Bounds on the addition energy of a ring of 7 sites with bonds to first and second neighbours in the Hubbard model

The seven sites have one orbital each, and the 14 bonds are 1–2–…–7, 1–3, 1–6, 1–7, 2–4, 2–7, 3–5, 4–6 and 5–7. The Hamiltonian is H = −t Σ hᵢⱼ + U Σ nᵢ↑nᵢ↓, where hᵢⱼ = Σσ (c†ᵢσ cⱼσ + h.c.) hops along a bond. Here t = 1 and U = 2, so energies are in units of t.

E(N) is the lowest energy of this finite lattice model with N electrons and any spin. We bound Δ = E(7) + E(5) − 2E(6).

Bounds are rounded outwards (lower ones down, upper ones up). Differences and percentages come from the printed numbers.

The one-electron levels are −4, −0.802 (twice), 0.555 (twice) and 2.247 (twice), so six free electrons close a shell below a gap of 1.357.

energy | N = 5 | N = 6 | N = 7 | second difference
free electrons | −10.406 | −11.208 | −10.653 | 1.357
least interaction energy | 0 | 0 | 0 | 0
best determinant found (upper bounds) | −8.736 | −8.636 | −7.238 | 1.298
Lanczos vector (upper bounds) | −9.017 | −9.039 | −7.586 | 1.475

The Lanczos vectors have spins 1/2, 0 and 1/2. To prove Δ > 0, lower bounds on E(5) and E(7) must add up to more than 2×(−9.039) = −18.078. For each N we minimize ⟨H⟩ over moments for which ⟨A†B⟩ is a positive semidefinite matrix and ⟨A†(Σnᵢ − N)⟩ = 0, averaging over the 14 permutations of the sites that preserve H, and verify the dual solution in interval arithmetic. For N = 5 and 7 every multiplet has a member with total Sᶻ = ½, so that is fixed too. Rung 0 draws A and B from 1, cᵢσ, nᵢ, nᵢ↑nᵢ↓, cᵢ↑cᵢ↓ and the spins Sᵢ, and each later rung adds a family, all together with adjoints, spin-rotated images and i ↔ j.

rung | added | most moments | seconds | E(5) ≥ | E(6) ≥ | E(7) ≥ | Δ ≥ | Δ ≤
0 | – | 33 | 0.09 | −10.406 | −11.208 | −10.653 | −2.981 | 5.813
1 | nᵢ↓cᵢ↑ on the 7 sites | 45 | 0.1 | −9.500 | −9.345 | −8.248 | 0.330 | 2.087
2 | Sᶻᵢcⱼ↑ + S⁻ᵢcⱼ↓ on the 14 bonds | 147 | 0.5 | −9.200 | −9.144 | −7.853 | 1.025 | 1.685
3 | Sᶻᵢcₖ↑ + S⁻ᵢcₖ↓ on the 7 pairs i, k two bonds apart | 222 | 1.0 | −9.147 | −9.094 | −7.758 | 1.173 | 1.585
4 | c†ⱼ↓cᵢ↑cᵢ↓ on the 14 bonds | 388 | 2.2 | −9.120 | −9.082 | −7.704 | 1.254 | 1.561
5 | nᵢcⱼ↑ on the 14 bonds | 584 | 6.1 | −9.084 | −9.058 | −7.662 | 1.332 | 1.513
6 | c†c and cc on all 21 pairs (the D, Q and G conditions) | 656 | 8.3 | −9.043 | −9.053 | −7.638 | 1.397 | 1.503

Rung 1 is the first to prove Δ > 0. By the last, six electrons are favoured over both 5 and 7 for every chemical potential between −9.039 + 9.043 = 0.004 and −7.638 + 9.039 = 1.401. From rung 6 on, the interaction provably widens the free gap of 1.357. Rung 5 shows that the determinants' 1.298 is too low. The last brackets on the three energies are 0.026, 0.014 and 0.052 wide, which makes that on Δ 0.106 wide, or 7.2% of the trial states' |Δ|.

Rung 6 gives these bounds when it is told less about the sector.

rung 6 with | E(5) ≥ | E(6) ≥ | E(7) ≥ | Δ ≥ | Δ ≤
no condition on Sᶻ | −9.064 | −9.053 | −7.647 | 1.367 | 1.503
only ⟨Σnᵢ⟩ = N | −9.065 | −9.054 | −7.649 | 1.364 | 1.505

These are some of the last rung's uncertified moments, with the symmetry-averaged trial states' in brackets.

moment | N = 5 | N = 6 | N = 7
⟨n₁⟩ | 0.714 (0.714) | 0.857 (0.857) | 1.000 (1.000)
Σ⟨nᵢ↑nᵢ↓⟩ | 0.522 (0.547) | 0.873 (0.892) | 1.289 (1.353)

Around other electron numbers, rung 6 gives:

N | E(N) ≥ | E(N) ≤ | Δ ≥ | trial Δ | Δ ≤
2 | −7.763 | −7.762 | – | – | –
3 | −8.324 | −8.323 | 0.012 | 0.017 | 0.019
4 | −8.871 | −8.867 | 0.367 | 0.394 | 0.402
5 | −9.043 | −9.017 | 0.110 | 0.128 | 0.180
6 | −9.053 | −9.039 | 1.397 | 1.475 | 1.503
7 | −7.638 | −7.586 | 0.000 | 0.058 | 0.162
8 | −6.119 | −6.075 | 0.320 | 0.401 | 0.489
9 | −4.192 | −4.163 | 0.122 | 0.168 | 0.226
10 | −2.085 | −2.083 | – | – | –